Grand potential of free fermions on the bilayer trellis lattice at T = 1

The infinite bilayer trellis lattice has sites A, B, C and D in each cell (r₁,r₂). The bonds are A–A(1,0), A–B, A–C, A–C(−1,0), A–C(0,−1), B–B(1,0), B–D, B–D(−1,0), B–D(0,−1), C–C(1,0), C–D, D–D(1,0) and their translates, where a bare letter means cell 0. Spinless fermions hop with the one-particle matrix h, whose elements are −1 on every bond, at zero chemical potential. With Boltzmann's constant 1, bound W = −T ln 2 − Ω, where Ω is the grand potential per site.

Bounds are rounded outwards (lower ones down, upper ones up), and the gaps between them come from the printed numbers.

Over h's eigenvalues ε, Ω = ⟨ε⟩/2 − T⟨ln 2cosh(ε/2T)⟩. So W is the mean of g(x) = ln cosh((1/2)√x) over the spectrum of x = h². As a sum of T ln(1 + x/ν²) over Matsubara frequencies ν, g has derivatives of alternating sign. The largest absolute row sum of h is 6, so x ≤ 36.

Summing the squares in a row of hᵏ gives the diagonal of h²ᵏ.
h²: 6×1² = 6; h⁴: 6² + 11×2² + 8×1² = 88; h⁶: 16² + 2×15² + 3×14² + 7×6² + 2×4² + 22×3² + 3×2² + 6×1² = 1794; h⁸: 88² + 2×52² + 5×48² + 4×44² + 2×32² + 2×29² + 4×26² + 24² + 3×16² + 14×12² + 14×8² + 6×6² + 16×4² + 2×2² + 6×1² = 43592.

For k = 0, 1, …, the moments mₖ = ⟨xᵏ⟩ begin 1, 6, 88, 1794, 43592, 1179736, 34205218, 1037076214. The means of (36 − x)xᵏ begin 30, 128, 1374, 20992, 389576, 8265278.

A Gauss, Radau or Lobatto rule replaces the spectrum by a few weighted nodes with the same moments up to order K, fixing none, one or both ends of x's range as nodes. The others are the roots of a polynomial that is orthogonal under the weight which vanishes at those ends. The rule integrates a Hermite interpolant of g, whose remainder has one sign, so rules with a node at 0 give lower bounds and the others upper bounds.
K = 1: Lobatto gives (5/6) g(0) + (1/6) g(36), so W ≥ 0.384.
   Gauss gives g(6), so W ≤ 0.615.
K = 2: Radau gives (13/22) g(0) + (9/22) g(44/3), so W ≥ 0.508.
   Radau gives (225/238) g(64/15) + (13/238) g(36) ≈ 0.43391 + 0.12614, so W ≤ 0.561.
K = 3: Lobatto gives 0.5021 g(0) + 0.4720 g(687/64) + 0.02594 g(36) ≈ 0 + 0.4635 + 0.0599, so W ≥ 0.523.
   Gauss, from the roots of 26x² − 633x + 1510, gives 0.82516 g(2.6806) + 0.17484 g(21.666) ≈ 0.2502 + 0.2874, so W ≤ 0.538.
K = 4: Radau, from the roots of 151x² − 5184x + 30883, gives 0.4231 g(0) + 0.493976 g(7.67170) + 0.08291 g(26.66) ≈ 0 + 0.37173 + 0.15705, so W ≥ 0.5287.
   Radau, from the roots of 6209x² − 113472x + 199775, gives 0.74058 g(1.9737) + 0.243725 g(16.3017) + 0.015699 g(36) ≈ 0.16941 + 0.32735 + 0.03625, so W ≤ 0.5331.
K = 5: Lobatto, from the roots of 39955x² − 1051136x + 4730668, gives 0.3657 g(0) + 0.48752 g(5.7629) + 0.135575 g(20.5451) + 0.01125 g(36) ≈ 0 + 0.28956 + 0.21473 + 0.02598, so W ≥ 0.5302.
   Gauss, from the roots of 13067x³ − 578834x² + 5843084x − 7563310, gives 0.66795 g(1.5136) + 0.28792 g(12.72) + 0.044130 g(30.06) ≈ 0.1191 + 0.3219 + 0.0906, so W ≤ 0.5316.

Gaps are relative to the last row's midpoint, W ≈ 0.531, and some odd K are skipped.
K | W ≥ | W ≤ | gap/W
6 | 0.53079 | 0.53121 | 0.079%
7 | 0.53090 | 0.53104 | 0.026%
8 | 0.530947 | 0.530990 | 0.0081%
10 | 0.5309649 | 0.5309696 | 0.00089%
12 | 0.53096687 | 0.53096741 | 0.00010%
13 | 0.53096705 | 0.53096724 | 3.6×10⁻⁵%
These rules and 20 exact moments took 0.1 s. The high-temperature series begins 3/4 − 11/24 + 299/480 − 92633/80640 ≈ −0.2341, with growing terms from the second on. At K = 8, knowing only x ≤ 72 gives W ≤ 0.531016, and having no ceiling W ≤ 0.531039, which multiply the gap by 1.6 and 2.1.

Now reverse the hopping's sign on the C–C(1,0) bonds.
At A, h²: 6×1² = 6; h⁴: 6² + 5×2² + 8×1² = 64; h⁶: 16² + 3×10² + 2×9² + 6×4² + 8×3² + 6×2² + 20×1² = 930.
At B, h²: 6×1² = 6; h⁴: 6² + 11×2² + 8×1² = 88; h⁶: 16² + 2×15² + 3×14² + 6² + 2×4² + 22×3² + 9×2² + 6×1² = 1602.
At C, h²: 6×1² = 6; h⁴: 6² + 3×2² + 8×1² = 56; h⁶: 12² + 3×10² + 2×7² + 6×3² + 12×2² + 22×1² = 666.
At D, h²: 6×1² = 6; h⁴: 6² + 9×2² + 8×1² = 80; h⁶: 3×14² + 2×13² + 12² + 6² + 8×4² + 20×3² + 3×2² + 8×1² = 1434.
The moments become 1, 6, 72, 1158, 22520, 496976, …, first differing at m₂. With the same K for both models, it takes K = 3 to prove that this lowers Ω, by W ≥ 0.544 against the old bound, W ≤ 0.538.